Glauber dynamics of a lattice gas on the martini lattice

Every site of the martini lattice, a honeycomb with every second site replaced by a triangle (each triangle site has 2 triangle bonds and 1 linking bond; each lone site has 3 linking bonds) has a particle (●) or none (○). A configuration's weight has a factor 3/2 per triangle bond with both ends occupied, 0 per linking bond with both ends occupied, 3 per particle on triangle sites and 1/4 per particle on lone sites. At rate 1 each site is redrawn given the rest. Bound the generator's least nonzero decay rate Δ, for all large periodic systems whose sides are multiples of 6 cells.

All bounds and ranges are rounded outwards (lower limits down, upper ones up). The percentage width comes from the printed bounds.

Dobrushin's bound. A one-site difference between two coupled copies heals at rate 1. It spreads to a neighbour no faster than its influence, the total variation by which it changes that neighbour's law. So Δ ≥ 1 − Σ influence. Throughout, outside neighbours are treated as independent, even if shared or adjacent, which only adds cases. A site's law, as one neighbour (the partner) changes, with one row for each value of its odds:
other neighbours | odds ●:○ without the partner | P(●) if the partner is ●, ○ | influence
triangle site, triangle bond:
triangle ●, linking ● | 0:1 | 0, 0 | 0
triangle ●, linking ○ | 9:2 | 27/31, 9/11 | 18/341
triangle ○, linking ○ | 3:1 | 9/11, 3/4 | 3/44
triangle site, linking bond:
triangle ●● | 27:4 | 0, 27/31 | 27/31
triangle ●○ | 9:2 | 0, 9/11 | 9/11
triangle ○○ | 3:1 | 0, 3/4 | 3/4
lone site, linking bond:
linking ●● | 0:1 | 0, 0 | 0
linking ○○ | 1:4 | 0, 1/5 | 1/5
Here weighting triangle and lone sites 3:10 multiplies each term by the neighbour's weight over the site's, and 1 − max(2·3/44 + (10/3)·1/5, (9/10)·27/31) gives Δ ≥ 13/66.

Pairs. Minus the generator is a sum H of projectors hₓ = 1 − (conditional average over site x), which commute unless adjacent, so H² ≥ H + Σ{h,h′} over bonds. Also {h,h′} ≥ −c(th + h′/t) for any t > 0, with c the two sites' maximal correlation given the rest. The largest distinct values:
bond | their odds without each other | joint weights | c²
triangle | 9:2, 9:2 | [[243,36], [36,8]] | 648²/(279·44·279·44) = 0.00279
triangle | 9:2, 3:1 | [[81,18], [12,4]] | 108²/(99·16·93·22) = 27/7502
triangle | 3:1, 3:1 | [[27,6], [6,2]] | 18²/(33·8·33·8) = 9/1936
linking | 27:4, 1:4 | [[0,27], [1,4]] | 27²/(27·5·1·31) = 27/155
linking | 9:2, 1:4 | [[0,18], [1,4]] | 18²/(18·5·1·22) = 9/55
linking | 3:1, 1:4 | [[0,12], [1,4]] | 12²/(12·5·1·16) = 3/20
So c ≤ 3/44 on triangle bonds and 0.4174 on linking bonds. Then weighting triangle and lone sites 5:8 multiplies each term by the neighbour's weight over the site's, and 1 − max(2·3/44 + (8/5)·0.4174, (15/8)·0.4174) gives Δ ≥ 0.195.

The coefficient of h may depend on the other sites, which h leaves alone. An exact check shows {h,h′} + ah + a′h′ ≥ 0 with these a, listed by the site's odds without its partner, for partner ●, ○ (a dash where h vanishes):
triangle site, triangle bond: 9:2 → 0.05, 0.08; 3:1 → 0.07, 0.1
triangle site, linking bond: 27:4 → –, 0.68; 9:2 → –, 0.64; 3:1 → –, 0.59
lone site, linking bond: 1:4 → –, 0.26
Over its bonds, a site's a add up to 2·0.05 + 0.68 = 0.78 amid triangle ●●, linking ○ (triangle); 0.08 + 0.07 + 0.64 = 0.79 amid triangle ●○, linking ○ (triangle); 2·0.1 + 0.59 = 0.79 amid triangle ○○, linking ○ (triangle); 3·0.26 = 0.78 amid linking ○○○ (lone). The largest possible sum is 0.79, so Δ ≥ 0.21.

Clusters. A semidefinite program shares the products in H² among the bonds and the connected sets of k sites, so that each set's Σb{h,h′} + Σah is ≥ 0 for every boundary. Then Δ ≥ 1 − Σa, summed over the sets that contain a site.
k | shapes | boundary cases | Δ ≥ (each a constant) | Δ ≥ (each a depends on the neighbours) | unknowns in the latter | seconds
2 | 2 | 11 | 0.205 | 0.227 | 8 | 0.02
3 | 3 | 38 | 0.536 | 0.563 | 30 | 0.06
4 | 4 | 73 | 0.639 | 0.672 | 53 | 0.2
5 | 5 | 161 | 0.648 | 0.677 | 97 | 1
Without the positive products of non-neighbours, k = 5 gives 0.267.

Upper bound. Δ ≤ ⟨H²⟩/⟨H⟩ for any test function. Take Σεₓuₓ, with u = 1, 0 on ●, ○ and ε changing sign across linking bonds only, of size 1:4 on triangle and lone sites. With dₓ = hₓuₓ, the ratio is 1 + 2Σ_bonds Re(ε*ε′)⟨dd′⟩/Σ_sites |ε|²⟨d²⟩. Each average lies between its extremes over all boundary conditions of a surrounding patch:
patch | ⟨d²⟩ triangle | ⟨d²⟩ lone | ⟨dd′⟩ triangle | ⟨dd′⟩ linking | Δ ≤
6 sites (0.02 s) | 0.121 to 0.158 | 0.00048 to 0.00312 | −0.0107 to −0.0065 | 0.0004 to 0.00234 | 0.908
10 sites (0.03 s) | 0.122 to 0.125 | 0.0006 to 0.00312 | −0.00697 to −0.0068 | 0.00045 to 0.00157 | 0.879
14 sites (0.05 s) | 0.122 to 0.125 | 0.0006 to 0.0011 | −0.00697 to −0.0068 | 0.00051 to 0.00155 | 0.865
20 sites (0.7 s) | 0.1227 to 0.1231 | 0.000606 to 0.000633 | −0.00684 to −0.00681 | 0.000515 to 0.000542 | 0.860
Per cell, the last is 1 + (−6·0.00681 − 24·0.000515)/(3·0.1231 + 16·0.000633). So 0.677 ≤ Δ ≤ 0.860, a width of 21% of the upper bound.